The magnetization curve of the spin-½ Heisenberg ladder with alternating rungs

Each cell n ∈ ℤ has spins aₙ, bₙ, cₙ and dₙ of length ½ (ħ = 1), and

H = H₀ − h Sᶻ_total, with H₀ = Σₙ [aₙ·cₙ + bₙ·dₙ + cₙ·aₙ₊₁ + dₙ·bₙ₊₁ + 0.75 aₙ·bₙ − 0.5 cₙ·dₙ].

Bound M, the ground state's Sᶻ per cell, for h ≥ 0.

Bounds on energies, M and h are rounded outwards (lower ones down, upper ones up). Widths come from the printed bounds.

Let e(h) be the ground-state energy per cell. At h = 2, the translates of

K = a₁·c₁ + b₁·d₁ + c₁·a₂ + d₁·b₂ + 0.375 a₁·b₁ + 0.375 a₂·b₂ − 0.5 c₁·d₁ − aᶻ₁ − aᶻ₂ − bᶻ₁ − bᶻ₂ − 2 cᶻ₁ − 2 dᶻ₁

add up to H. The lowest sectors of K begin at −2.533 for total Sᶻ = 0 (20 states), −3.1123 for 1 (15), −3.111 for 2 (6) and −2.9375 for 3 (1). So e(2) ≥ −3.113.

Below, L ≤ e comes in the same way from clusters of up to ten spins, with the best added operator that cancels between translates. These are separate certificates, which are not printed, and L(2) = −3.086 improves on the bound from K. A matrix-product state with ⟨H₀⟩ ≤ ε and magnetization m (both rounded safely) gives e ≤ U = ε − hm, rounded up. Reversing all spins shows that M ≥ 0 for h > 0. A ground state at h is a trial state at h′, so (h′ − h)M ≤ U(h) − L(h′), and the best h′ on each side gives the last column. A cluster certificate proves M = 2 for h > 2.305.

h | ε | m | U | L | proved M
0 | −1.8236 | 0 | −1.8236 | −1.901 | within ±0.32
0.2 | −1.8105 | 0.1502 | −1.8405 | −1.914 | 0 to 0.42
0.4 | −1.7812 | 0.2482 | −1.8804 | −1.953 | 0 to 0.52
0.6 | −1.7304 | 0.3495 | −1.9401 | −2.014 | 0.06 to 0.61
0.8 | −1.6515 | 0.4619 | −2.021 | −2.092 | 0.17 to 0.70
1 | −1.5363 | 0.5896 | −2.1259 | −2.187 | 0.28 to 0.81
1.2 | −1.3704 | 0.7399 | −2.2582 | −2.301 | 0.41 to 0.96
1.4 | −1.0622 | 0.974 | −2.4258 | −2.449 | 0.62 to 1.06
1.6 | −1.0258 | 1 | −2.6258 | −2.647 | 0.88 to 1.12
1.8 | −1.0258 | 1 | −2.8258 | −2.848 | 0.94 to 1.31
2 | −0.3906 | 1.336 | −3.0626 | −3.086 | 1.07 to 1.59
2.2 | 0.2831 | 1.6562 | −3.3605 | −3.38 | 1.37 to 1.89
2.4 | 1.0625 | 2 | −3.7375 | −3.7375 | 2

The trial states stay at m ≈ 1 (1/2 of saturation) from h = 1.6 to 1.8, but with U − L up to 0.0222 there, M is held only loosely. The trial state at h = 1.6 has, averaged over n, ⟨aᶻₙ⟩ = 0.118, ⟨bᶻₙ⟩ = 0.118, ⟨cᶻₙ⟩ = 0.382, ⟨dᶻₙ⟩ = 0.382, ⟨aₙ·cₙ⟩ = −0.162, ⟨bₙ·dₙ⟩ = −0.162, ⟨cₙ·aₙ₊₁⟩ = −0.162, ⟨dₙ·bₙ₊₁⟩ = −0.162, ⟨aₙ·bₙ⟩ = −0.439 and ⟨cₙ·dₙ⟩ = 0.100.

At h = 1.8, the rows 1.4 and 2 give (−2.449 + 2.8258)/0.4 ≤ M ≤ (−2.8258 + 3.086)/0.2. That interval depends on the cluster (a run of sites in the order a₁, b₁, c₁, d₁, a₂, …) as follows.

best of up to three clusters of each length, by the sum of both L | L(1.4) | L(2) | M(1.8) | width, as a part of saturation | time
a₁…b₂ | −2.667 | −3.113 | 0.39 to 1.44 | 53% | 0.1 s
a₁…c₂ | −2.576 | −3.105 | 0.62 to 1.40 | 39% | 0.2 s
a₁…d₂ | −2.492 | −3.095 | 0.83 to 1.35 | 26% | 0.3 s
a₁…a₃ | −2.465 | −3.091 | 0.90 to 1.33 | 22% | 1 s
first table (up to 10 spins) | −2.449 | −3.086 | 0.94 to 1.31 | 19% | 7 s

The rounded table can't prove an exactly flat plateau, but it limits how wide one can be. A state of magnetization M has ⟨H₀⟩ ≥ L + hM for every row of the first table. To be a ground state it must lie at or below every trial energy, which is possible only between the fields listed here for chosen values of M.

M | ⟨H₀⟩ ≥ | lowest h | highest h
0 | −1.901 | 0 | (−1.7812 + 1.901)/0.2482 ≤ 0.49
1 | −1.047 | (−1.047 + 1.3704)/(1 − 0.7399) ≥ 1.24 | (−0.3906 + 1.047)/(1.336 − 1) ≤ 1.96